A Robin wall in a linear-plus-quartic potential

(a) A particle on x > 0, with ψ′(0) = −(1/4)ψ(0), has H = −d²/dx² + V with V = x⁴ − x/4 (ħ²/2m = 1). Enclose its lowest energy E₀.
(b) As in (a), with V = x⁴ − 2x.

Bounds are rounded outwards (lower ones down, upper ones up). Gaps and percentages come from the rounded numbers as printed.

(a) The energy is ∫(ψ′² + Vψ²) − (1/4)ψ(0)². Completing the square with any W gives ∫((ψ′ + Wψ)² + Uψ²), with U = V + W′ − W², plus a boundary term. The boundary term is (W(0) − 1/4)ψ(0)², so W(0) = 1/4 gives E₀ ≥ inf U.

For W = 1/4, U = x⁴ − x/4 − 1/16, and
  U + 1/6 = x⁴ − x/4 + 5/48 = (x − 1/2)²(x² + 2x/3 + 5/12) + x³/3 ≥ 0
so E₀ ≥ −1/6 > −0.167.

With W = 1/4 + ax, inf U is largest near a = 0.703. For W = 1/4 + x/2, U = x⁴ − x/4 + 1/2 − (x²/4 + x/4 + 1/16), and
  U − 1/6 = x⁴ − x²/4 − x/2 + 13/48 = (x − 7/12)²(x² + 7x/6 + 37/48) + x/432 + 59/6912 ≥ 0
so E₀ ≥ 1/6 > 0.166.

With W = 1/4 + ax + bx², inf U is largest near a = 0.582 and b = 0.520. For W = 1/4 + 23x/40 + 11x²/20, U = x⁴ − x/4 + 11x/10 + 23/40 − (121x⁴/400 + 253x³/400 + 969x²/1600 + 23x/80 + 1/16), and
  U − 41/80 = x(x − 1)²(279x/400 + 1791/8960) + (5041/8960)x(x − 57/71)² ≥ 0
so E₀ ≥ 41/80 > 0.512.

Upper bound. In this form of the energy a trial state needs no condition at 0. Take ψ = (1 + 2x)φ with φ = e^(−2x), so that ψ′/φ = −4x. Averaging over the normalized φ², ⟨xⁿ⁺¹⟩/⟨xⁿ⟩ = (n + 1)/4, so ⟨x⟩ = 1/4, ⟨x²⟩ = 1/8, ⟨x³⟩ = 3/32, ⟨x⁴⟩ = 3/32, ⟨x⁵⟩ = 15/128 and ⟨x⁶⟩ = 45/256. Then
  norm = ⟨4x² + 4x + 1⟩ = 1/2 + 1 + 1 = 5/2
  kinetic = ⟨16x²⟩ = 2
  potential = ⟨4x⁶ + 4x⁵ + x⁴ − x³ − x² − x/4⟩ = 45/64 + 15/32 + 3/32 − 3/32 − 1/8 − 1/16 = 63/64
Also ψ(0)²/∫φ² = 4, so E₀ ≤ (2 + 63/64 − 1)/(5/2) = 127/160 < 0.794.

Take ψ = (1 + 5x/2 + 6x²)φ with φ = e^(−3x), so that ψ′/φ = −18x² + 9x/2 − 1/2. Averaging over the normalized φ², ⟨xⁿ⁺¹⟩/⟨xⁿ⟩ = (n + 1)/6, so ⟨x⟩ = 1/6, ⟨x²⟩ = 1/18, ⟨x³⟩ = 1/36, ⟨x⁴⟩ = 1/54, ⟨x⁵⟩ = 5/324, ⟨x⁶⟩ = 5/324, ⟨x⁷⟩ = 35/1944 and ⟨x⁸⟩ = 35/1458. Then
  norm = ⟨36x⁴ + 30x³ + 73x²/4 + 5x + 1⟩ = 2/3 + 5/6 + 73/72 + 5/6 + 1 = 313/72
  kinetic = ⟨324x⁴ − 162x³ + 153x²/4 − 9x/2 + 1/4⟩ = 6 − 9/2 + 17/8 − 3/4 + 1/4 = 25/8
  potential = ⟨36x⁸ + 30x⁷ + 73x⁶/4 − 4x⁵ − 13x⁴/2 − 73x³/16 − 5x²/4 − x/4⟩ = 70/81 + 175/324 + 365/1296 − 5/81 − 13/108 − 73/576 − 5/72 − 1/24 = 6563/5184
Also ψ(0)²/∫φ² = 6, so E₀ ≤ (25/8 + 6563/5184 − 3/2)/(313/72) = 14987/22536 < 0.666.

So 0.512 ≤ E₀ ≤ 0.666, a gap of 21% of the height above the sum of min V and the bare contact level (0.741). Numerically (uncertified) E₀ ≈ 0.6036. On the same scale the lower bounds −0.167, 0.166 and 0.512 miss it by 104%, 59% and 12%, and the upper bounds 0.794 and 0.666 by 26% and 8.4%.

(b) The boundary term is (W(0) − 1/4)ψ(0)², so W(0) = 1/4 gives E₀ ≥ inf U.

For W = 1/4, U = x⁴ − 2x − 1/16, and
  U + 63/50 = x⁴ − 2x + 479/400 = (x² − 3/5)² + (6/5)(x − 5/6)² + 1/240 ≥ 0
so E₀ ≥ −63/50 = −1.26.

With W = 1/4 + ax + bx², inf U is largest near a = −0.210 and b = 1.00. For W = 1/4 − x/5 + x², U = x⁴ − 2x + 2x − 1/5 − (x⁴ − 2x³/5 + 27x²/50 − x/10 + 1/16), and
  U + 13/40 = 2x³/5 − 27x²/50 + x/10 + 1/16 = (x − 4/5)²(2x/5 + 25/256) + 3x²/1280 + x/4000 ≥ 0
so E₀ ≥ −13/40 = −0.325.

Upper bound. Take ψ = (1 + 2x)φ with φ = e^(−2x), so that ψ′/φ = −4x. Averaging over the normalized φ², ⟨xⁿ⁺¹⟩/⟨xⁿ⟩ = (n + 1)/4, so ⟨x⟩ = 1/4, ⟨x²⟩ = 1/8, ⟨x³⟩ = 3/32, ⟨x⁴⟩ = 3/32, ⟨x⁵⟩ = 15/128 and ⟨x⁶⟩ = 45/256. Then
  norm = ⟨4x² + 4x + 1⟩ = 1/2 + 1 + 1 = 5/2
  kinetic = ⟨16x²⟩ = 2
  potential = ⟨4x⁶ + 4x⁵ + x⁴ − 8x³ − 8x² − 2x⟩ = 45/64 + 15/32 + 3/32 − 3/4 − 1 − 1/2 = −63/64
Also ψ(0)²/∫φ² = 4, so E₀ ≤ (2 − 63/64 − 1)/(5/2) = 1/160 < 0.007.

Take ψ = (1 + 2x + 8x²)φ with φ = e^(−3x), so that ψ′/φ = −24x² + 10x − 1. Averaging over the normalized φ², ⟨xⁿ⁺¹⟩/⟨xⁿ⟩ = (n + 1)/6, so ⟨x⟩ = 1/6, ⟨x²⟩ = 1/18, ⟨x³⟩ = 1/36, ⟨x⁴⟩ = 1/54, ⟨x⁵⟩ = 5/324, ⟨x⁶⟩ = 5/324, ⟨x⁷⟩ = 35/1944 and ⟨x⁸⟩ = 35/1458. Then
  norm = ⟨64x⁴ + 32x³ + 20x² + 4x + 1⟩ = 32/27 + 8/9 + 10/9 + 2/3 + 1 = 131/27
  kinetic = ⟨576x⁴ − 480x³ + 148x² − 20x + 1⟩ = 32/3 − 40/3 + 74/9 − 10/3 + 1 = 29/9
  potential = ⟨64x⁸ + 32x⁷ + 20x⁶ − 124x⁵ − 63x⁴ − 40x³ − 8x² − 2x⟩ = 1120/729 + 140/243 + 25/81 − 155/81 − 7/6 − 10/9 − 4/9 − 1/3 = −3715/1458
Also ψ(0)²/∫φ² = 6, so E₀ ≤ (29/9 − 3715/1458 − 3/2)/(131/27) = −602/3537 < −0.170.

So −0.325 ≤ E₀ ≤ −0.170, a gap of 16% of the height above the sum of min V and the bare contact level (0.983). Numerically (uncertified) E₀ ≈ −0.2697. On the same scale the lower bounds −1.260 and −0.325 miss it by 101% and 5.6%, and the upper bounds 0.007 and −0.170 by 28% and 10%.